Raising a lower bound a few operators at a time: 6 electrons in 6 orbitals of sulfine with its C–S–O angle at 145°

Sulfine (CH₂OS, SMILES C=S=O), with its C–S–O angle set to 145°. Bond lengths in Å: C–S 1.63; S–O 1.46; C–H4 1.07. We keep 6 electrons in 6 delocalized RHF/6-31G orbitals, named by their main parts, and freeze the other 26. Filled in the mean field: 1 = σ(C–S) + σ(C–H4), 2 = σ(C–S) − σ(C–H4), 3 = π(C–S). Empty: 4 = π*(C–S–O), 5 = σ*(C–S), 6 = σ*(C–H4).

Let a_p and b_p remove an up and a down electron from orbital p, and E_pq = a_p†a_q + b_p†b_q. Then H = Σ h_pq E_pq + ½ Σ (pq|rs) (E_pq E_rs − δ_qr E_ps) is defined by these rounded integrals, with h_pq = h_qp and (pq|rs) = (qp|rs) = (rs|pq). Any others are set to zero. That can drop small repulsion integrals, apart from their mean field, which we add to h. With that and the rounding, this H is only a model of the active space. Energies are in millihartree.
h11 = −3268, h22 = −2851, h33 = −2418, h44 = −2141, h55 = −2147, h66 = −1953, h12 = −20, h15 = −273, h16 = −74, h25 = 39, h26 = 247, h34 = −253, h56 = 17
(11|11) = 602, (11|22) = 476, (11|33) = 437, (11|44) = 420, (11|55) = 528, (11|66) = 449, (22|22) = 571, (22|33) = 365, (22|44) = 373, (22|55) = 430, (22|66) = 565, (33|33) = 404, (33|44) = 392, (33|55) = 408, (33|66) = 346, (44|44) = 410, (44|55) = 410, (44|66) = 363, (55|55) = 498, (55|66) = 418, (66|66) = 609
(12|12) = 104, (13|13) = 52, (14|14) = 26, (15|15) = 109, (16|16) = 33, (23|23) = 17, (24|24) = 19, (25|25) = 45, (26|26) = 130, (34|34) = 116, (35|35) = 22, (36|36) = 9, (45|45) = 30, (46|46) = 13, (56|56) = 51
(11|12) = 40, (11|15) = 74, (11|16) = 24, (11|25) = −30, (11|26) = −65, (11|34) = 46, (11|56) = −18, (22|12) = −79, (22|15) = 62, (22|16) = −4, (22|25) = 34, (22|26) = −22, (22|34) = 89, (22|56) = 42, (33|12) = 32, (33|15) = 23, (33|16) = 22, (33|25) = −27, (33|26) = −50, (33|34) = 6, (33|56) = −25, (44|12) = 16, (44|15) = 37, (44|16) = 23, (44|25) = −20, (44|26) = −64, (44|34) = 24, (44|56) = −24, (55|12) = 35, (55|15) = 60, (55|16) = 22, (55|25) = −25, (55|26) = −60, (55|34) = 30, (55|56) = −24, (66|12) = −93, (66|15) = 78, (66|16) = −21, (66|25) = 57, (66|26) = −6, (66|34) = 106, (66|56) = 55
(12|15) = −32, (12|25) = −33, (12|26) = −24, (12|34) = −45, (12|56) = −59, (13|14) = 16, (13|23) = 5, (13|24) = −19, (13|35) = 4, (13|36) = 10, (13|45) = 36, (13|46) = 5, (14|23) = −12, (14|24) = −8, (14|35) = 21, (14|36) = 5, (14|45) = 13, (14|46) = 10, (15|25) = 23, (15|26) = −57, (15|34) = 79, (15|56) = 10, (16|25) = −28, (16|26) = −34, (16|34) = −6, (16|56) = −5, (23|24) = 8, (23|35) = −9, (23|36) = −6, (23|45) = 5, (23|46) = −11, (24|36) = −11, (24|45) = −12, (24|46) = −11, (25|26) = 15, (25|34) = 35, (25|56) = 16, (26|34) = −45, (26|56) = 45, (34|56) = 19, (35|45) = 5, (35|46) = 6, (36|45) = 7, (36|46) = 9, (45|46) = 3

E₀ is the lowest energy of this finite-basis H for 6 electrons with total spin 0. ⟨H⟩ is linear in the moments γ_pq = ⟨E_pq⟩ and Γ(pq|rs) = ⟨E_pq E_rs⟩ − δ_qr γ_ps, the spin-free one- and two-electron reduced density matrices (RDMs). As H is real, we can take the state to be real, with γ_pq = γ_qp and Γ(pq|rs) = Γ(rs|pq) = Γ(qp|sr). Minimizing ⟨H⟩ over all values of the moments that meet a chosen set of necessary conditions is a semidefinite program, and gives a lower bound (the variational 2-RDM method, or bootstrap).

Our operators are the excitations E_pq, the triplet excitations M_pq = √6 b_p†a_q, the singlet pairs S_pq = b_q a_p + b_p a_q, the triplet pairs T_pq = √6 a_q a_p, the hole pairs S† and T†, and c_p = √2 a_p and c†. The square roots only clear fractions. Averaging a state over all directions of its spin leaves γ and Γ unchanged, so we always do so, for trial states too. Then γ and Γ determine the averages of our operators' products. Normal ordering gives
⟨E_pq†E_rs⟩ = δ_pr γ_qs + Γ(qp|rs)
⟨M_pq†M_rs⟩ = 3δ_pr γ_qs − Γ(qp|rs) − 2Γ(qs|rp)
⟨S_pq†S_rs⟩ = Γ(pr|qs) + Γ(ps|qr)
For holes, add 2δ_pq w_rs + 2δ_rs w_pq − δ_ps w_rq − δ_rq w_ps to each Γ(pq|rs), where w = δ − γ.

The N-representability conditions that we impose are:
- Sum rules, two for the number of electrons and one for the total spin: Σ γ_pp = 6, Σ_r Γ(pq|rr) = 5γ_pq and Σ_r Γ(pr|rq) = −γ_pq.
- Box bounds: 0 ≤ γ_pp ≤ 2, 0 ≤ Γ(pp|qq) ≤ 4, and any other γ is within ±1 and Γ within ±2.
- ⟨A†A⟩ ≥ 0 for each single operator A above.
- The square O†O has ⟨O†O⟩ ≥ 0 for every real combination O of the operators in a chosen basis, so that their moment matrix ⟨A†B⟩ is positive semidefinite. It has a block for each type of operator, and the constant 1 counts as type E. Complete blocks give the P (S, T), Q (S†, T†) and G (E, M) conditions.

This H is small enough to diagonalize, so we do that first. To make a trial state, we take the main kets of the exact lowest state, and optimize and round their amplitudes. This trial state, which we don't normalize, gives an upper bound. In its kets, pq creates the singlet pair a_p†b_q† + a_q†b_p†, and pp creates a_p†b_p†.
ψ = 500|11 22 33⟩ − 85|11 22 44⟩ − 35|11 33 66⟩ − 25|22 33 55⟩ − 12|11 33 55⟩ + 12|13 22 45⟩ − 11|11 25 34⟩ − 11|15 22 34⟩ − 9|12 33 56⟩ − 9|12 33 66⟩ − 8|11 22 55⟩ − 8|11 23 46⟩ + 7|11 44 66⟩ + 7|22 44 55⟩ + 6|11 22 34⟩ − 6|11 33 44⟩ − 6|11 33 56⟩ − 6|22 33 44⟩ − 6|22 33 66⟩ + 5|11 26 34⟩ + 5|12 33 55⟩ + 4|15 26 33⟩ + 3|12 44 56⟩ − 3|14 22 36⟩ + 3|33 55 66⟩ − 2|12 44 55⟩ + 2|15 34 66⟩
Its energy is U ≈ −10792.365, and its correlation energy, counted from its first ket, is 61. The orbitals hold 1.99, 1.98, 1.93, 0.07, 0.02 and 0.02 electrons, each rounded separately. By the gap we mean U minus the lower bound, and by a gain or loss a rise or fall of the lower bound. We also solve with complete blocks beforehand, and use that bound and E₀ to judge our progress and decide when to stop.

We start from the 111 operators that come nearest to annihilating ψ, and add 5 by a quick search that, after each solve, takes the candidate with the highest estimated gain per operator. That gives this basis:
Block E: all but the constant, E11, E22, E33, E41, E42, E51, E52, E53, E61, E62 and E63
Block M: all but M41, M42, M43, M52, M53 and M63
Block S: all but S11, S12, S13, S22, S23 and S33
Block S†: all but S45†, S46†, S55†, S56† and S66†
Block T: all but T12, T13 and T23
Block T†: all but T45†, T46† and T56†
Block c: c4, c5, c6
Block c†: c1†, c2†, c3†
The bound is then −11042.1.

At each step we look for single operators or small groups that would rule out the current minimizer, and shortlist them, mainly by cheap estimates that use ψ. We try each candidate by solving again, and keep the one that raises the bound most per operator. Those that we show or work through are picked afterwards: the winner, and a sample that favours large gains and violations. Choices are made before rounding, and ties or very near ties are broken arbitrarily. Gains, losses and computed bounds follow from the rounded gaps, so a very small gain or loss shows as zero. Moments, matrix entries, weights and other diagnostics are each rounded from unrounded values, so they can disagree in the last digits, or show as zero when small. Numbers are computed in floating point unless they are called proved. Proved bounds are rounded outwards, and the windows between them come from the printed numbers, as do percentages. By the minimizer we mean the optimal moments, taken near their analytic centre if they aren't unique.

The dual solution is a certificate: it writes ⟨H⟩ as the bound plus nonnegative terms, such as weighted squares. A term's slack is its value in ψ, so the slacks add up to the gap and show where the bound, or ψ, falls short. In a tight certificate, an operator's square can therefore have a large weight only if the operator nearly annihilates ψ. A certificate's split into squares isn't unique, so squares that we quote in different places can come from different splits. In tables, O combines the new operators, and perhaps some already in the basis, so that its square has a negative average at the minimizer.

Step 1. The gap is 249.7. We try 25 candidates, and show 9.
Terms with most slack, taking at most one from each block: 45(2 + Γ(25|25)) has 88; 22(2 + Γ(35|35)) has 43.
The off-diagonal moments that lower the minimizer's energy most, relative to ψ, are Γ(25|25) = −2 (−0.05 in ψ; coefficient 45 in ⟨H⟩, counting every term with this moment), Γ(15|26) = 0.70 (0.07 in ψ; coefficient −114 in ⟨H⟩) and Γ(35|35) = −2 (−0.03 in ψ; coefficient 22 in ⟨H⟩).
add | O | ⟨O†O⟩ | in ψ | gain
E51 | E26 − 0.3 E51 | −0.18 | 0.15 | 39.6
E52 | E25 + 0.6 E52 | −1.7 | 0.66 | 88.1
M41 | M35 − 0.2 M41 | −0.15 | 0.14 | 5.2
M43 | M15 + 0.7 M34 − 0.3 M43 − 0.3 M51 | −0.56 | 0.47 | 20.8
M52 | M25 − 0.6 M52 | −4.9 | 2.0 | 98.2
S22 | S55 + 0.6 S22 | −3.4 | 1.3 | 87.7
S33 | S66 + 0.6 S33 | −3.5 | 1.4 | 63.7
S55† | S22† + 0.6 S55† | −3.4 | 1.3 | 132.2
S66† | S33† + 0.6 S66† | −3.3 | 1.5 | 22.6
We keep S55†, which puts a singlet pair into σ*(C–S).

If a square averages to −v at the minimizer, forcing it up to zero should raise the bound by about kv²/2, where k is its stiffness. A new operator often gains more than that, since it allows other squares too. One extra solve gives the stiffness of every square: 1/k = gᵀ(∇²Φ)⁻¹g, where g is the gradient of that average with respect to the independent moments, and Φ = −μ Σ log det is the interior-point solver's barrier, summed over the blocks and scalar inequalities, at the central path's point with μ = gap/200. These estimates can be a poor guide, so we leave them out at steps where box bounds account for much of the gap, and out of a step's table, or its set of worked examples, if that has an estimate far above the gap.

Step 2. The gap is 117.5. We try 24 candidates, and show 7.
Terms with most slack: the square of M25 − 0.45 M34 + 0.45 M26 − 0.26 M15 + … with weight 81 has 26; 9.0(2 + Γ(36|36)) has 18; the square of E15 − 0.58 E26 + 0.51 E25 + 0.47 E34 + … with weight 189 has 18.
Off the diagonal, the energy is lowered most by Γ(15|26) = 0.68 (0.07 in ψ; coefficient −114 in ⟨H⟩), Γ(26|26) = −0.32 (−0.14 in ψ; coefficient 130 in ⟨H⟩), Γ(14|35) = −0.49 (0.00 in ψ; coefficient 42 in ⟨H⟩) and Γ(15|34) = −0.25 (−0.13 in ψ; coefficient 158 in ⟨H⟩).
The minimizer has Γ(36|36) = −2 (0.00 in ψ; coefficient 9 in ⟨H⟩), γ33 = 1.86, γ66 = 0.06 and Γ(36|63) = −0.03. For O = E36 + 0.6 E63,
⟨O†O⟩ = [γ66 + Γ(36|63)] + 0.36[γ33 + Γ(36|63)] + 1.2Γ(36|36) = 0.03 + 0.66 − 2.40 = −1.71, against 0.69 in ψ.
Adding E63 would give the enlarged matrix the lowest eigenvalue −1.3, whose eigenvector's square has stiffness 130, which suggests a gain of 110. It gains 17.6.
Other candidates:
add | lowest eigenvector of the enlarged matrix | eigenvalue −v | eigenvector's square in ψ | k | kv²/2 | gain
E51 | 0.8 E26 − 0.3 E15 − 0.3 E51 − 0.3 E34 + … | −0.24 | 0.16 | 570 | 16 | 31.2
E62 | 0.8 E15 − 0.4 E26 − 0.3 E62 + 0.3 E34 + … | −0.26 | 0.16 | 620 | 21 | 35.3
M63 | 0.8 M36 − 0.5 M63 − 0.1 M24 + … | −3.9 | 1.7 | 18 | 137 | 21.4
S22 | 0.8 S66 + 0.6 S55 + 0.2 S22 + 0.1 S44 + … | −0.18 | 0.10 | 230 | 3.7 | 8.1
S33 | 0.8 S66 + 0.5 S33 + 0.2 S44 + 0.03 S55 + … | −2.6 | 1.0 | 40 | 135 | 20.8
S66† | 0.8 S33† + 0.5 S66† + 0.1 S22† + 0.1 S44† + … | −2.5 | 1.1 | 41 | 128 | 23.5
We keep E62, which moves an electron from σ(C–S) − σ(C–H4) to σ*(C–H4).

Step 3. The gap is 82.2. We try 26 candidates, and show 8.
(a) The minimizer has Γ(36|36) = −2 (0.00 in ψ; coefficient 9 in ⟨H⟩), γ33 = 1.84, γ66 = 0.04, Γ(33|33) = 1.83 and Γ(66|66) = 0.00. For O = S33† + 0.6 S66†,
⟨O†O⟩ = [4 − 4γ33 + 2Γ(33|33)] + 0.36[4 − 4γ66 + 2Γ(66|66)] + 2.4Γ(36|36) = 0.30 + 1.38 − 4.80 = −3.12, against 1.5 in ψ.
Adding S66† would give eigenvalue −2.5 and stiffness 58, so we expect 181, except that a gain can't exceed the gap. It gains 23.7.
(b) The minimizer has Γ(25|25) = −0.24 (−0.05 in ψ; coefficient 45 in ⟨H⟩), Γ(26|26) = −0.25 (−0.14 in ψ; coefficient 130 in ⟨H⟩), Γ(22|22) = 1.94, Γ(55|55) = 0.01 and Γ(56|56) = 0.001. For O = S66 + 0.9 S55 + 0.2 S22,
⟨O†O⟩ = 2Γ(66|66) + 1.62Γ(55|55) + 0.08Γ(22|22) + 3.6Γ(56|56) + 0.8Γ(26|26) + 0.72Γ(25|25) = 0.000 + 0.016 + 0.155 + 0.004 − 0.200 − 0.173 = −0.198, against 0.061 in ψ.
Adding S22 would give eigenvalue −0.12 and stiffness 350, so we expect 2.5. It gains 6.1.
Gains from other candidates: E53 → 7.6; E63 → 19.3; M43 → 21.5; M63 → 19.5; S33 → 20.3; S46† → 2.4.
We keep S66†, which puts a singlet pair into σ*(C–H4). To see why S22† and S66† go together, note that S22†|11 33 66⟩ = S66†|11 22 33⟩. These kets have amplitudes −35 and 500 in ψ, so they cancel in S22† + 0.07 S66†. Its square averages to 0.0040 in ψ, against 0.024 for S22† alone. The new certificate has S66† in the square of S22† + 0.48 S11† − 0.33 S12† + 0.22 S33† + 0.12 S66† + …, with weight 86, and its cross terms with S66† supply all of the coefficient 9 of Γ(36|36) in ⟨H⟩.

Step 4. The gap is 58.5. We try 26 candidates, and show 11.
(a) The minimizer has Γ(14|35) = −0.55 (0.00 in ψ; coefficient 42 in ⟨H⟩) and Γ(11|33) = 3.64 (3.84 in ψ). For A = S13† and B = S45†,
⟨A†A⟩ = 2 − γ11 − γ33 + Γ(11|33) + Γ(13|31) = 0.02
⟨A†B⟩ = Γ(14|35) + Γ(15|34) = −0.75, ⟨B†B⟩ = 2 − γ44 − γ55 + Γ(44|55) + Γ(45|54) = 1.86
So O = A + 0.4B has ⟨O†O⟩ = −0.28, against 0.21 in ψ.
Adding S45† would give eigenvalue −0.26 and stiffness 6.4, so we expect 0.2. It gains 13.6.
(b) The minimizer has Γ(14|35) = −0.55 (0.00 in ψ; coefficient 42 in ⟨H⟩). For A = M15, B = M34, C = M43 and D = M51,
⟨A†A⟩ = 3γ55 − 2Γ(11|55) − Γ(15|51) = 0.07
⟨A†B⟩ = −2Γ(13|45) − Γ(15|43) = 0.12, ⟨B†B⟩ = 3γ44 − 2Γ(33|44) − Γ(34|43) = 0.46
⟨A†C⟩ = −2Γ(14|35) − Γ(15|34) = 1.30, ⟨B†C⟩ = −3Γ(34|34) = 1.47, ⟨C†C⟩ = 3γ33 − 2Γ(33|44) − Γ(34|43) = 5.53
⟨A†D⟩ = −3Γ(15|15) = 0.53, ⟨B†D⟩ = −2Γ(14|35) − Γ(15|34) = 1.30, ⟨C†D⟩ = −2Γ(13|45) − Γ(15|43) = 0.12, ⟨D†D⟩ = 3γ11 − 2Γ(11|55) − Γ(15|51) = 5.84
So O = A + 0.9B − 0.4C − 0.3D has ⟨O†O⟩ = −1.0, against 0.61 in ψ.
Adding M43 would give eigenvalue −0.70 and stiffness 14, so we expect 3.4. It gains 20.6.
(c) The minimizer has Γ(22|33) = 3.63 (3.83 in ψ) and Γ(24|36) = 0.32 (0.01 in ψ; coefficient −22 in ⟨H⟩). For A = S23† and B = S46†,
⟨A†A⟩ = 2 − γ22 − γ33 + Γ(22|33) + Γ(23|32) = 0.01
⟨A†B⟩ = Γ(24|36) + Γ(26|34) = 0.39, ⟨B†B⟩ = 2 − γ44 − γ66 + Γ(44|66) + Γ(46|64) = 1.86
So O = A − 0.2B has ⟨O†O⟩ = −0.072, against 0.049 in ψ.
Adding S46† would give eigenvalue −0.11 and stiffness 280, so we expect 1.7. It gains 3.6.
Gains from other candidates: E51 → 10.0; E52 → 4.2; E53 → 7.3; M52 → 5.4; S11 → 0.9; S13 → 7.3; T45† → 0.8; T46† → 0.4.
We keep M43, which moves an electron from π(C–S) to π*(C–S–O) and flips its spin. Note that M34|11 22 44⟩ = −M43|11 22 33⟩. These kets have amplitudes −85 and 500 in ψ, so they cancel in M34 − 0.17 M43. Its square averages to 0.0058 in ψ, against 0.17 for M34 alone. The new certificate has M43 in the square of M15 + 0.87 M34 − 0.56 M26 − 0.21 M43 + …, with weight 33, and its cross terms with M43 supply 27 of the coefficient 42 of Γ(14|35) in ⟨H⟩.

Step 5. The gap is 37.9. We try 26 candidates, and show 8.
Terms with most slack: the square of E15 − 0.44 E26 + 0.36 E25 + 0.35 E34 + … with weight 297 has 10; the square of S11† + 0.96 S22† + 0.5 S12† + 0.4 S33† + … with weight 52 has 6; the square of M15 + 0.57 M25 − 0.49 M26 + 0.33 M34 + … with weight 45 has 4.3.
(a) The minimizer has Γ(25|25) = −0.17 (−0.05 in ψ; coefficient 45 in ⟨H⟩), Γ(26|26) = −0.19 (−0.14 in ψ; coefficient 130 in ⟨H⟩), Γ(22|22) = 1.95, Γ(55|55) = 0.011, Γ(56|56) = 0.000 and Γ(66|66) = 0.001. For O = S66 + 0.7 S55 + 0.2 S22,
⟨O†O⟩ = 2Γ(66|66) + 0.98Γ(55|55) + 0.08Γ(22|22) + 2.8Γ(56|56) + 0.8Γ(26|26) + 0.56Γ(25|25) = 0.002 + 0.011 + 0.156 + 0.000 − 0.152 − 0.095 = −0.078, against 0.061 in ψ.
Adding S22 would give eigenvalue −0.074 and stiffness 730, so we expect 2.0. It gains 4.1.
(b) The minimizer has Γ(15|34) = −0.24 (−0.13 in ψ; coefficient 158 in ⟨H⟩) and Γ(15|15) = −0.23 (−0.10 in ψ; coefficient 109 in ⟨H⟩). For A = E15, B = E34, C = E43 and D = E51,
⟨A†A⟩ = γ55 + Γ(15|51) = 0.045
⟨A†B⟩ = Γ(15|43) = 0.046, ⟨B†B⟩ = γ44 + Γ(34|43) = 0.067
⟨A†C⟩ = Γ(15|34) = −0.240, ⟨B†C⟩ = Γ(34|34) = −0.311, ⟨C†C⟩ = γ33 + Γ(34|43) = 1.93
⟨A†D⟩ = Γ(15|15) = −0.23, ⟨B†D⟩ = Γ(15|34) = −0.24, ⟨C†D⟩ = Γ(15|43) = 0.05, ⟨D†D⟩ = γ11 + Γ(15|51) = 1.95
So O = A + B + 0.3C + 0.2D has ⟨O†O⟩ = −0.057, against 0.040 in ψ.
Adding E51 would give eigenvalue −0.065 and stiffness 4200, so we expect 8.9. It gains 13.6.
Gains from other candidates: E61 → 0.3; M42 → 0.2; M53 → 0.8; S12 → 0.3; S33 → 2.6; S45† → 3.1.
We keep E51, which moves an electron from σ(C–S) + σ(C–H4) to σ*(C–S).

Step 6. The gap is 24.25. We try 29 candidates, and show 10.
Slack in each block or other part of the certificate, leaving out any that rounds to zero: E 6.7, M 8.7, S 1.8, S† 5.7, T 0.3, T† 1.1.
(a) The minimizer has Γ(25|25) = −0.18 (−0.05 in ψ; coefficient 45 in ⟨H⟩) and Γ(11|66) = 0.052 (0.027 in ψ). For A = M16, B = M25 and C = M52,
⟨A†A⟩ = 3γ66 − 2Γ(11|66) − Γ(16|61) = 0.025
⟨A†B⟩ = −2Γ(12|56) − Γ(16|52) = −0.002, ⟨B†B⟩ = 3γ55 − 2Γ(22|55) − Γ(25|52) = 0.059
⟨A†C⟩ = −2Γ(15|26) − Γ(16|25) = −0.35, ⟨B†C⟩ = −3Γ(25|25) = 0.53, ⟨C†C⟩ = 3γ22 − 2Γ(22|55) − Γ(25|52) = 5.83
So O = A − 0.9B + 0.14C has ⟨O†O⟩ = −0.041, against 0.064 in ψ.
Adding M52 would give eigenvalue −0.093 and stiffness 740, so we expect 3.2. It gains 5.37.
(b) The minimizer has Γ(25|26) = −0.11 (−0.02 in ψ; coefficient 30 in ⟨H⟩) and Γ(25|25) = −0.18 (−0.05 in ψ; coefficient 45 in ⟨H⟩). For A = E25, B = E26, C = E52 and D = E62,
⟨A†A⟩ = γ55 + Γ(25|52) = 0.022
⟨A†B⟩ = γ56 + Γ(25|62) = 0.0032, ⟨B†B⟩ = γ66 + Γ(26|62) = 0.033
⟨A†C⟩ = Γ(25|25) = −0.177, ⟨B†C⟩ = Γ(25|26) = −0.106, ⟨C†C⟩ = γ22 + Γ(25|52) = 1.95
⟨A†D⟩ = Γ(25|26) = −0.106, ⟨B†D⟩ = Γ(26|26) = −0.192, ⟨C†D⟩ = Γ(25|62) = 0.00, ⟨D†D⟩ = γ22 + Γ(26|62) = 1.96
So O = A + 0.8B + 0.1C + 0.1D has ⟨O†O⟩ = −0.017, against 0.013 in ψ.
Adding E52 would give eigenvalue −0.033 and stiffness 5000, so we expect 2.7. It gains 5.49.
Gains from other candidates: E22, E33 and E52 → 10.67; E33 → 0.33; M42 → 0.55; M53 → 2.40; S22 → 3.94; S33 → 2.73; S45† → 2.76; S46† → 0.16.
We keep E52, which moves an electron from σ(C–S) − σ(C–H4) to σ*(C–S).

Step 7. The gap is 18.76. We try 29 candidates, and show 9.
(a) The minimizer has Γ(11|33) = 3.80 (3.84 in ψ) and Γ(14|35) = −0.09 (0.00 in ψ; coefficient 42 in ⟨H⟩). For A = S13† and B = S45†,
⟨A†A⟩ = 2 − γ11 − γ33 + Γ(11|33) + Γ(13|31) = 0.012
⟨A†B⟩ = Γ(14|35) + Γ(15|34) = −0.28, ⟨B†B⟩ = 2 − γ44 − γ55 + Γ(44|55) + Γ(45|54) = 1.93
So O = A + 0.1B has ⟨O†O⟩ = −0.025, against 0.0020 in ψ.
Adding S45† would give eigenvalue −0.031 and stiffness 1600, so we expect 0.77. It gains 1.47.
(b) The minimizer has Γ(35|35) = −0.16 (−0.03 in ψ; coefficient 22 in ⟨H⟩), Γ(44|44) = 0.028 (0.057 in ψ), Γ(45|45) = −0.007 (0.007 in ψ; coefficient 30 in ⟨H⟩), Γ(33|33) = 1.91, Γ(34|34) = −0.31 and Γ(55|55) = 0.01. For O = S44 + 0.8 S55 + 0.2 S33,
⟨O†O⟩ = 2Γ(44|44) + 1.28Γ(55|55) + 0.08Γ(33|33) + 3.2Γ(45|45) + 0.8Γ(34|34) + 0.64Γ(35|35) = 0.056 + 0.013 + 0.153 − 0.022 − 0.248 − 0.102 = −0.150, against 0.016 in ψ.
Adding S33 would give eigenvalue −0.10 and stiffness 110, so we expect 0.55. It gains 2.80.
(c) The minimizer has Γ(35|35) = −0.16 (−0.03 in ψ; coefficient 22 in ⟨H⟩) and Γ(11|44) = 0.151 (0.126 in ψ). For A = M14, B = M35 and C = M53,
⟨A†A⟩ = 3γ44 − 2Γ(11|44) − Γ(14|41) = 0.00
⟨A†B⟩ = −2Γ(13|54) − Γ(14|53) = 0.002, ⟨B†B⟩ = 3γ55 − 2Γ(33|55) − Γ(35|53) = 0.03
⟨A†C⟩ = −Γ(14|35) − 2Γ(15|34) = 0.47, ⟨B†C⟩ = −3Γ(35|35) = 0.47, ⟨C†C⟩ = 3γ33 − 2Γ(33|55) − Γ(35|53) = 5.70
So O = A + 0.7B − 0.1C has ⟨O†O⟩ = −0.085, against 0.025 in ψ.
Adding M53 would give eigenvalue −0.068 and stiffness 56, so we expect 0.13. It gains 1.46.
Gains from other candidates: the constant → 0.32; M52 → 2.24; S46† → 0.24; S56† → 2.46; T45† → 0.17; T46† → 0.11.
We keep S33, which takes a singlet pair from π(C–S). Note that S44|11 22 44⟩ = S33|11 22 33⟩. These kets have amplitudes −85 and 500 in ψ, so they cancel in S44 + 0.17 S33. Its square averages to 0.0016 in ψ, against 0.11 for S44 alone. The new certificate has S33 in the square of S44 + 0.57 S55 − 0.53 S34 + 0.18 S33 + …, with weight 31, and its cross terms with S33 supply 22 of the coefficient 116 of Γ(34|34) in ⟨H⟩.

Step 8. The gap is 15.96. We try 29 candidates.
As a check, we then solve for each operator not yet in block E, with these gains: the constant → 0.29; E11 → 0.34; E22 → 0.20; E33 → 0.37; E41 → 0.44; E42 → 0.22; E53 → 0.20; E61 → 0.91; E63 → 0.12.
And for each not yet in block M: M41 → 0.86; M42 → 0.30; M52 → 2.17; M53 → 0.52; M63 → 0.04.
And for each not yet in block S: S11 → 0.54; S12 → 0.38; S13 → 0.34; S22 → 1.63; S23 → 0.00.
And for each not yet in block S†: S45† → 1.21; S46† → 0.12; S56† → 2.39.
And for each not yet in block T: T12 → 0.04; T13 → 0.00; T23 → 0.00.
And for each not yet in block T†: T45† → 0.13; T46† → 0.12; T56† → 0.02.
The best of these is also the best of our candidates. We keep S56†, which puts a singlet pair into σ*(C–S) and σ*(C–H4). Note that S12†|12 33 56⟩ = −2 S56†|11 22 33⟩ and S12†|15 26 33⟩ = S56†|11 22 33⟩. In ψ, |12 33 56⟩, |15 26 33⟩ and |11 22 33⟩ have amplitudes −9, 4 and 500, so they cancel in S12† − 0.044 S56†. Its square averages to 0.0018 in ψ, against 0.0058 for S12† alone. The new certificate has S56† in the square of S12† − 0.82 S22† − 0.12 S11† − 0.08 S56† + …, with weight 131, and its cross terms with S56† supply −21 of the coefficient −56 of Γ(16|25) in ⟨H⟩.

Step 9. The gap is 13.57. We try 29 candidates, and show 6.
Terms with most slack: the square of E15 + 0.63 E25 − 0.49 E26 + 0.44 E34 + … with weight 229 has 1.7; the square of S22† − 0.93 S12† + 0.54 S34† + 0.52 S11† + … with weight 72 has 1.5.
add | eigenvector | −v | in ψ | k | kv²/2 | gain
E22, E33 | 0.4 E66 − 0.4 E33 + 0.4 E22 − 0.4 E44 + … | −0.032 | 0.0030 | 3400 | 1.7 | 3.58
E41 | 0.8 E35 + 0.4 E14 + 0.4 E36 + 0.07 E41 + … | −0.0079 | 0.011 | 4400 | 0.14 | 0.29
M52 | 0.7 M25 − 0.6 M16 + 0.3 M26 − 0.06 M52 + … | −0.018 | 0.0091 | 3500 | 0.57 | 0.88
S22 | 0.9 S66 + 0.4 S55 + 0.1 S22 + 0.08 S56 + … | −0.043 | 0.010 | 1500 | 1.4 | 1.68
S45† | S13† + 0.1 S45† − 0.1 S14† + 0.09 S23† + … | −0.024 | 0.0088 | 1600 | 0.46 | 0.72
T13, T23 | 0.9 T45 − 0.3 T46 − 0.08 T35 − 0.07 T36 + … | −0.0038 | 0.0042 | 1900 | 0.01 | 0.01
We keep E22 and E33. The sum E22 + E66 counts the electrons in σ(C–S) − σ(C–H4) and σ*(C–H4) together, and that number fluctuates much less than its parts: its variance is 0.0064 in ψ, against 0.030 for E22 alone. The new certificate has E22 in the square of E34 + 0.81 E66 − 0.71 E12 + 0.46 E22 + …, with weight 77.

Step 10. The gap is 9.99. We try 27 candidates, and show 12.
Terms with most slack: the square of M26 − 0.96 M16 + 0.63 M25 − 0.53 M15 + … with weight 29 has 1.0; the square of E15 + 0.64 E34 − 0.55 E26 + 0.5 E25 + … with weight 214 has 1.0.
(a) The minimizer has γ66 = 0.021 (0.016 in ψ). For A = E66, B = E22 and C = 1,
⟨A†A⟩ = γ66 + Γ(66|66) = 0.03085
⟨A†B⟩ = Γ(22|66) = 0.00501, ⟨B†B⟩ = γ22 + Γ(22|22) = 3.9470
⟨A†C⟩ = γ66 = 0.02140, ⟨B†C⟩ = γ22 = 1.97547, ⟨C†C⟩ = 1
So O = A + 0.8B − 1.6C has ⟨O†O⟩ = −0.00074, against 0.0057 in ψ.
Adding the constant would give eigenvalue −0.0018 and stiffness 88000, so we expect 0.14. It gains 0.49.
(b) The minimizer has Γ(25|25) = −0.09 (−0.05 in ψ; coefficient 45 in ⟨H⟩) and Γ(16|16) = −0.06 (−0.02 in ψ; coefficient 33 in ⟨H⟩). For A = M25, B = M16, C = M52 and D = M61,
⟨A†A⟩ = 3γ55 − 2Γ(22|55) − Γ(25|52) = 0.0169
⟨A†B⟩ = −2Γ(12|56) − Γ(16|52) = −0.0037, ⟨B†B⟩ = 3γ66 − 2Γ(11|66) − Γ(16|61) = 0.021
⟨A†C⟩ = −3Γ(25|25) = 0.278, ⟨B†C⟩ = −2Γ(15|26) − Γ(16|25) = −0.17, ⟨C†C⟩ = 3γ22 − 2Γ(22|55) − Γ(25|52) = 5.87
⟨A†D⟩ = −2Γ(15|26) − Γ(16|25) = −0.175, ⟨B†D⟩ = −3Γ(16|16) = 0.18, ⟨C†D⟩ = −2Γ(12|56) − Γ(16|52) = 0.00, ⟨D†D⟩ = 3γ11 − 2Γ(11|66) − Γ(16|61) = 5.89
So O = A − 0.6B − 0.06C + 0.05D has ⟨O†O⟩ = −0.0091, against 0.0084 in ψ.
Adding M52 would give eigenvalue −0.020 and stiffness 3300, so we expect 0.66. It gains 1.09.
Gains from other candidates: E41 and E42 → 0.82; M41 → 0.05; M41 and M53 → 0.30; M53 → 0.03; S11 → 0.79; S11 and S22 → 1.52; S13 → 0.05; S22 → 0.54; S45† → 0.34; T45† → 0.01.
We keep M52, which moves an electron from σ(C–S) − σ(C–H4) to σ*(C–S) and flips its spin. Note that M16|12 33 56⟩ = M52|11 22 33⟩ and M16|15 26 33⟩ = −M52|11 22 33⟩. In ψ, |12 33 56⟩, |15 26 33⟩ and |11 22 33⟩ have amplitudes −9, 4 and 500, so they cancel in M16 + 0.026 M52. Its square averages to 0.0032 in ψ, against 0.0073 for M16 alone.

Step 11. The gap is 8.90. We try 27 candidates, and show 8.
Slack by part: E 3.3, M 1.8, S 1.1, S† 1.4, T 0.8, T† 0.5.
Off the diagonal, the energy is lowered most by Γ(26|26) = −0.173 (−0.139 in ψ; coefficient 130 in ⟨H⟩), Γ(14|35) = −0.09 (0.00 in ψ; coefficient 42 in ⟨H⟩) and Γ(26|34) = 0.102 (0.071 in ψ; coefficient −90 in ⟨H⟩).
add | eigenvector | −v | in ψ | k | kv²/2 | gain
E11 | 0.6 E55 + 0.4 E11 − 0.4 E66 − 0.2 E44 + … | −0.0093 | 0.0034 | 5300 | 0.23 | 0.60
E42, E53 | 0.8 E35 + 0.6 E14 − 0.3 E24 + 0.07 E46 + … | −0.011 | 0.0067 | 4000 | 0.24 | 0.51
M42 | 0.6 M36 − 0.6 M35 + 0.5 M14 + 0.05 M42 + … | −0.014 | 0.0074 | 1200 | 0.12 | 0.16
S11 | 0.8 S55 + 0.5 S44 + 0.3 S66 + 0.08 S11 + … | −0.022 | 0.012 | 3400 | 0.82 | 0.77
S11, S22 | 0.7 S55 + 0.6 S66 + 0.4 S44 + 0.08 S22 + … | −0.040 | 0.0036 | 1600 | 1.3 | 1.32
S13 | 0.9 S45 + 0.5 S46 + 0.1 S13 + 0.08 S35 + … | −0.0062 | 0.0067 | 1200 | 0.02 | 0.02
S22 | 0.8 S66 + 0.5 S55 + 0.3 S44 + 0.08 S22 + … | −0.021 | 0.0080 | 1900 | 0.42 | 0.41
T45† | T13† + 0.2 T23† − 0.05 T24† − 0.018 T45† + … | −0.0010 | 0.0027 | 11000 | 0.01 | 0.02
We keep S11, which takes a singlet pair from σ(C–S) + σ(C–H4).

Step 12. The gap is 8.13. We try 27 candidates, and show 9.
(a) The minimizer has γ66 = 0.021 (0.016 in ψ). For A = E66, B = E22, C = E21 and D = 1,
⟨A†A⟩ = γ66 + Γ(66|66) = 0.03471
⟨A†B⟩ = Γ(22|66) = 0.00488, ⟨B†B⟩ = γ22 + Γ(22|22) = 3.9507
⟨A†C⟩ = Γ(12|66) = 0.0076, ⟨B†C⟩ = γ12 + Γ(12|22) = −0.0023, ⟨C†C⟩ = γ11 + Γ(12|21) = 0.0174
⟨A†D⟩ = γ66 = 0.02146, ⟨B†D⟩ = γ22 = 1.97725, ⟨C†D⟩ = γ12 = 0.00053, ⟨D†D⟩ = 1
So O = A + 0.86B − 0.3C − 1.73D has ⟨O†O⟩ = −0.0011, against 0.0051 in ψ.
Adding the constant would give eigenvalue −0.0015 and stiffness 140000, so we expect 0.16. It gains 0.55.
(b) The minimizer has Γ(11|44) = 0.139 (0.126 in ψ) and Γ(14|35) = −0.09 (0.00 in ψ; coefficient 42 in ⟨H⟩). For A = M14, B = M24 and C = M53,
⟨A†A⟩ = 3γ44 − 2Γ(11|44) − Γ(14|41) = 0.020
⟨A†B⟩ = −2Γ(12|44) − Γ(14|42) = −0.002, ⟨B†B⟩ = 3γ44 − 2Γ(22|44) − Γ(24|42) = 0.012
⟨A†C⟩ = −Γ(14|35) − 2Γ(15|34) = 0.40, ⟨B†C⟩ = −Γ(24|35) − 2Γ(25|34) = 0.15, ⟨C†C⟩ = 3γ33 − 2Γ(33|55) − Γ(35|53) = 5.73
So O = A + 0.5B − 0.1C has ⟨O†O⟩ = −0.017, against 0.014 in ψ.
Adding M53 would give eigenvalue −0.016 and stiffness 690, so we expect 0.09. It gains 0.09.
Gains from other candidates: E11 → 0.55; E41 → 0.28; E41 and E53 → 0.56; E42 → 0.21; M42 → 0.14; S22 → 0.55; T45† and T46† → 0.09.
We keep the constant.

Step 13. The gap is 7.58. We try 25 candidates, and show 8.
add | eigenvector | −v | in ψ | k | kv²/2 | gain
E41, E42, E53 | 0.7 E35 + 0.5 E14 − 0.4 E24 + 0.3 E36 + … | −0.018 | 0.012 | 2500 | 0.41 | 0.87
E41, E53 | 0.7 E35 + 0.4 E14 − 0.4 E24 + 0.4 E36 + … | −0.015 | 0.012 | 2800 | 0.32 | 0.57
E61 | 0.7 E26 − 0.4 E16 + 0.4 E15 − 0.03 E61 + … | −0.0019 | 0.00089 | 77000 | 0.14 | 0.32
M53 | 0.8 M14 + 0.5 M24 + 0.2 M35 − 0.08 M53 + … | −0.020 | 0.0091 | 860 | 0.17 | 0.13
S12 | 0.6 S44 + 0.5 S56 + 0.4 S34 − 0.05 S12 + … | −0.0036 | 0.011 | 3800 | 0.02 | 0.05
S22 | 0.7 S66 + 0.6 S55 + 0.3 S44 + 0.08 S22 + … | −0.022 | 0.0029 | 2300 | 0.56 | 0.53
S45† | 0.9 S13† + 0.3 S23† + 0.1 S45† − 0.08 S24† + … | −0.017 | 0.0040 | 2200 | 0.32 | 0.23
T45† | T13† + 0.1 T23† − 0.05 T24† − 0.016 T45† + … | −0.00077 | 0.0026 | 11000 | <0.01 | 0.02
We keep S22, which takes a singlet pair from σ(C–S) − σ(C–H4).

Step 14. The gap is 7.05. We try 22 candidates, and show 10.
Terms with most slack: the square of E15 + 0.76 E34 − 0.71 E26 + 0.45 E25 + … with weight 173 has 0.9; the square of M22 − 0.73 M12 − 0.72 M21 + 0.5 M11 + … with weight 29 has 0.8; the square of S26 − 0.67 S15 − 0.64 S16 + 0.43 S25 + … with weight 64 has 0.5.
add | eigenvector | −v | in ψ | k | kv²/2 | gain
E41 | 0.7 E35 + 0.6 E36 − 0.3 E24 + 0.08 E41 + … | −0.0091 | 0.011 | 4100 | 0.17 | 0.29
E42 | 0.8 E35 + 0.5 E14 − 0.2 E36 − 0.05 E42 + … | −0.0048 | 0.0037 | 15000 | 0.17 | 0.37
E42, E53 | 0.8 E35 + 0.5 E14 − 0.3 E24 − 0.09 E36 + … | −0.012 | 0.0064 | 4200 | 0.30 | 0.66
E61 | 0.7 E26 + 0.4 E15 − 0.4 E16 − 0.03 E61 + … | −0.0022 | 0.00088 | 88000 | 0.21 | 0.39
M41, M53 | 0.7 M35 + 0.7 M14 + 0.2 M36 + 0.08 M24 + … | −0.035 | 0.012 | 410 | 0.25 | 0.24
M53 | 0.8 M14 + 0.5 M24 + 0.3 M35 − 0.08 M53 + … | −0.021 | 0.011 | 810 | 0.18 | 0.14
S12 | 0.7 S56 + 0.5 S44 + 0.4 S66 − 0.07 S12 + … | −0.0072 | 0.0042 | 3800 | 0.10 | 0.11
S45† | S13† + 0.3 S23† + 0.1 S45† − 0.07 S24† + … | −0.017 | 0.0038 | 2200 | 0.32 | 0.23
S46† | 0.9 S23† − 0.3 S13† − 0.08 S14† − 0.05 S46† + … | −0.0039 | 0.00092 | 5600 | 0.04 | 0.12
T45†, T46† | 0.9 T13† + 0.4 T23† − 0.04 T24† + 0.03 T46† + … | −0.0058 | 0.0044 | 4000 | 0.07 | 0.12
We keep E61, which moves an electron from σ(C–S) + σ(C–H4) to σ*(C–H4).

Step 15. The gap is 6.66. We try 23 candidates, and show 6.
Off the diagonal, the energy is lowered most by Γ(26|26) = −0.166 (−0.139 in ψ; coefficient 130 in ⟨H⟩), Γ(14|35) = −0.06 (0.00 in ψ; coefficient 42 in ⟨H⟩) and Γ(25|34) = −0.119 (−0.084 in ψ; coefficient 70 in ⟨H⟩).
add | eigenvector | −v | in ψ | k | kv²/2 | gain
E41, E42, E53 | 0.7 E35 + 0.4 E14 − 0.4 E24 + 0.3 E36 + … | −0.017 | 0.010 | 3000 | 0.43 | 1.16
E42 | 0.9 E35 + 0.5 E14 + 0.09 E46 − 0.05 E42 + … | −0.0047 | 0.0032 | 13000 | 0.14 | 0.34
M53 | 0.8 M14 + 0.5 M24 + 0.3 M35 − 0.07 M53 + … | −0.018 | 0.010 | 910 | 0.15 | 0.13
S45† | 0.9 S13† + 0.3 S23† + 0.1 S45† − 0.1 S24† + … | −0.015 | 0.0028 | 2600 | 0.29 | 0.22
T23 | T45 − 0.3 T46 − 0.04 T36 − 0.04 T23 + … | −0.0028 | 0.0060 | 2900 | 0.01 | 0.01
T45†, T46† | 0.9 T13† + 0.4 T23† − 0.03 T24† − 0.03 T45† + … | −0.0050 | 0.0034 | 4800 | 0.06 | 0.11
We keep E41, E42 and E53.

With 18 operators added, the bound is −10797.87 and the gap is 5.50. We stop here, because little is left to gain in this way.

To judge what completing one block would gain, we can add up kv²/2 over the negative eigenvectors that it would have at the last minimizer:
block | lowest eigenvalue | Σ kv²/2 | gain
E | −0.0035 | 0.07 | 0.13
M | −0.022 | 0.45 | 0.26
S | −0.0093 | 0.18 | 0.23
S† | −0.014 | 0.38 | 0.34
T | −0.0067 | 0.06 | 0.07
T† | −0.0077 | 0.14 | 0.16
Completing every block, which gives all of P, Q and G, would leave a gap of 4.96. Adding the T1 and T2 conditions as well, ⟨O†O + OO†⟩ ≥ 0 for every cubic O, would leave 0.716.

To see which of the first 14 choices still matter, we take each out of the final basis in turn:
operators | gain when added | loss if removed now
S55† | 132.2 | 1.12
E62 | 35.3 | 11.43
S66† | 23.7 | 0.97
M43 | 20.6 | 7.64
E51 | 13.6 | 13.72
E52 | 5.49 | 2.54
S33 | 2.80 | 1.05
S56† | 2.39 | 0.23
E22, E33 | 3.58 | 3.31
M52 | 1.09 | 0.57
S11 | 0.77 | 0.81
1 | 0.55 | 0.69
S22 | 0.53 | 0.74
E61 | 0.39 | 0.53

Call an orbital full if it holds over 1.5 electrons in ψ, empty if under 0.5, and otherwise half-full. This is what the bound loses when a whole class of operators is taken out of the basis, leaving aside the constant and any linear operators:
block | takes electrons from | puts them into | operators | loss
E | full | full | 8 | 15.10
E | empty | full | 9 | 633
E | full | empty | 8 | 625
E | empty | empty | 9 | 13.80
M | full | full | 9 | 0.50
M | empty | full | 9 | 11.81
M | full | empty | 5 | 11.78
M | empty | empty | 9 | 0.36
S | full, full | – | 3 | 2.11
S | empty, full | – | 9 | 0.14
S | empty, empty | – | 6 | 2.16
S† | – | full, full | 6 | 3.67
S† | – | empty, full | 9 | 0.27
S† | – | empty, empty | 4 | 3.59
T | empty, full | – | 9 | 0.18
T | empty, empty | – | 3 | 0.00
T† | – | full, full | 3 | 0.02
T† | – | empty, full | 9 | 0.28

The sum-of-squares certificate for the conditions that we chose, rounded to rational numbers and verified in exact arithmetic, proves E₀ ≥ −10797.87. These are some of its main squares:
weight | operator | slack
338 | E15 − 0.33 E26 + 0.33 E25 + 0.29 + … | 0.5
269 | E26 − 0.34 E16 + 0.23 E25 − 0.24 + … | 0.3
140 | E12 − 0.93 E66 − 0.84 E56 + 1.91 + … | 0.5
127 | E34 − 0.2 E21 + 0.18 E43 + 0.16 E66 + … | 0.4
69 | M26 − 0.49 M15 − 0.34 M16 + 0.22 M25 + … | 0.2
34 | E44 + E33 − 0.22 E22 − 1.55 + … | 0.1
Since E15 puts an electron into the nearly full σ(C–S) + σ(C–H4), it nearly annihilates ψ, and its square averages to only 0.017 there.

With the trial state, we have proved −10797.87 ≤ E₀ ≤ −10792.36, a window of 5.51, or 9.0% of ψ's correlation energy. Our earlier diagonalization gave E₀ ≈ −10792.97, so the lower bound is off by 4.90 and the upper by 0.61.